Zero-point isotope shift between ¹³⁷Ba¹²⁷I and ¹³⁸Ba¹²⁷I

The ²Σ⁺ state of ¹³⁷Ba¹²⁷I, not rotating and with electron spin ignored, is modelled in cm⁻¹ on the whole line by

H = −0.3097239 d²/dx² + V, V = 17340y² + 300y³ + 500y⁴ − 400y⁵, y = 1 − e⁻ˣ < 1.

Here x = 1.1(r − 3.142) for a bond length r in Å, and the reduced mass 65.85778 u gives the kinetic coefficient K = 0.3097239. V was fitted to CCSD(T)/def2-TZVPP energies from 2.86 to 3.50 Å (rms error 0.7 cm⁻¹ about its unrounded minimum) and made to keep a single well outside that range; the rounded numbers define H.

For ¹³⁸Ba¹²⁷I (reduced mass 66.08818 u) V is the same and K = 0.3086442. With E(K) the lowest eigenvalue, bound Δ = E(0.3097239) − E(0.3086442), and the rms spread of r in ¹³⁷Ba¹²⁷I. All claims are about this model, not about experiment.

Bounds, including derived ones and any figure marked "at least", are rounded outwards (lower ones down, upper ones up). Percentages of Δ come from the printed bounds, and ⟨V⟩ is the printed upper bound less the kinetic energy.

Sturm's theorem gives V ≥ 17305(y + 2×10⁻⁵)² − 0.004, a Morse curve, so at each K used below

E(K) ≥ 1.00002√(17305K) − K/4 − 0.004.

This is 73.1304 for ¹³⁷Ba¹²⁷I and 73.0030 for ¹³⁸Ba¹²⁷I. The state exp(−px − be⁻ˣ) has kinetic energy Kp/2. For ¹³⁷Ba¹²⁷I, p = 236.21 and b = 236.7 give 36.5799412 and ⟨V⟩ ≈ 36.6350897, so E ≤ 73.2150309, with energy variance 0.005597. For ¹³⁸Ba¹²⁷I, p = 236.51 and b = 237 give 36.4987199 and ⟨V⟩ ≈ 36.5887080, so E ≤ 73.0874279, with energy variance 0.005566. From V ≥ 17300y², the next levels are at least 218.9 and 218.5. Temple's inequality subtracts 0.005597/145.68 and 0.005566/145.41, leaving the lower bounds 73.2149924 and 73.0873895.

Subtracting gives 0.04 ≤ Δ ≤ 0.22 with the Morse bound. But H is linear in K, so E(K) is concave, and the slope Δ/0.0010797 lies between those of chords reaching a distance h further out on either side, to fictitious masses. Errors in E are then multiplied by 0.0010797/h, while curvature costs more as h grows. With h = 0.05, the Morse formula gives E(0.3597239) ≥ 78.8064 and E(0.2586442) ≥ 66.8343, so

(78.8064 − 73.2150309)/0.05 ≤ Δ/0.0010797 ≤ (73.0874279 − 66.8343)/0.05, or 0.120 ≤ Δ ≤ 0.136.

The table repeats this with three grades of bound on E, each also calculated at the fictitious masses. The last multiplies the trial state by a sextic in y (5 ms per mass), which gives [73.2150165, 73.2150166] and [73.0874119, 73.0874120] for the two real ones.

Δ from | Morse | Temple | Temple, 7 functions
subtraction | [0.04, 0.22] | [0.127564, 0.127642] | [0.1276045, 0.1276047]
h = 0.2 | [0.111, 0.161] | [0.111, 0.161] | [0.111, 0.161]
h = 0.05 | [0.120, 0.136] | [0.122, 0.134] | [0.122, 0.134]
h = 0.01 | [0.117, 0.138] | [0.1264, 0.1288] | [0.1264, 0.1288]
h = 0.003 | [0.096, 0.159] | [0.12717, 0.12805] | [0.12718, 0.12803]
h = 0.0006 | [−0.03, 0.28] | [0.12736, 0.12785] | [0.12743, 0.12778]

With the Morse bound, chords at h = 0.05 narrow the width from 141% of Δ to 13%. With Temple's, subtraction (0.061% of Δ) beats the best chords (0.38%, at h = 0.0006). With 7 functions, subtraction (0.00016% of Δ) beats the best chords (0.27%, at h = 0.0006). The table's best ends give 0.1276045 ≤ Δ ≤ 0.1276047 cm⁻¹. The harmonic rule √17340·(√0.3097239 − √0.3086442) = 0.1278466 is too high by at least 0.00024; less the Morse term 0.0010797/4 it is 0.1275767, too low by at least 2.7×10⁻⁵.

The slope dE/dK is ⟨−d²/dx²⟩. Chords to K = 0.3097239 ± 0.0003, with 11 functions, put it between 118.053 and 118.111, so Heisenberg's inequality gives Var x ≥ 1/(4·118.111). In the other direction, the sum rule Σₙ(Eₙ − E₀)|x₀ₙ|² = 0.3097239 gives Var x ≤ 0.3097239/(E₁ − E₀). From V ≥ 17300y², E₂ ≥ 364, and Lehmann's method with 10 functions proves E₁ − E₀ ≥ 145.991. Dividing by the scale 1.1 Å⁻¹, the rms spread of r in ¹³⁷Ba¹²⁷I lies in [4.1824, 4.1873] pm. A grid solution has 4.1851 pm, with 0.21% of the sum rule beyond n = 1 (both uncertified). The harmonic value 4.17901 pm is too low by at least 0.0033 pm.

Gaps and ratios use the printed bounds unless stated. Intermediate decimals and uncertified values are each rounded from full precision.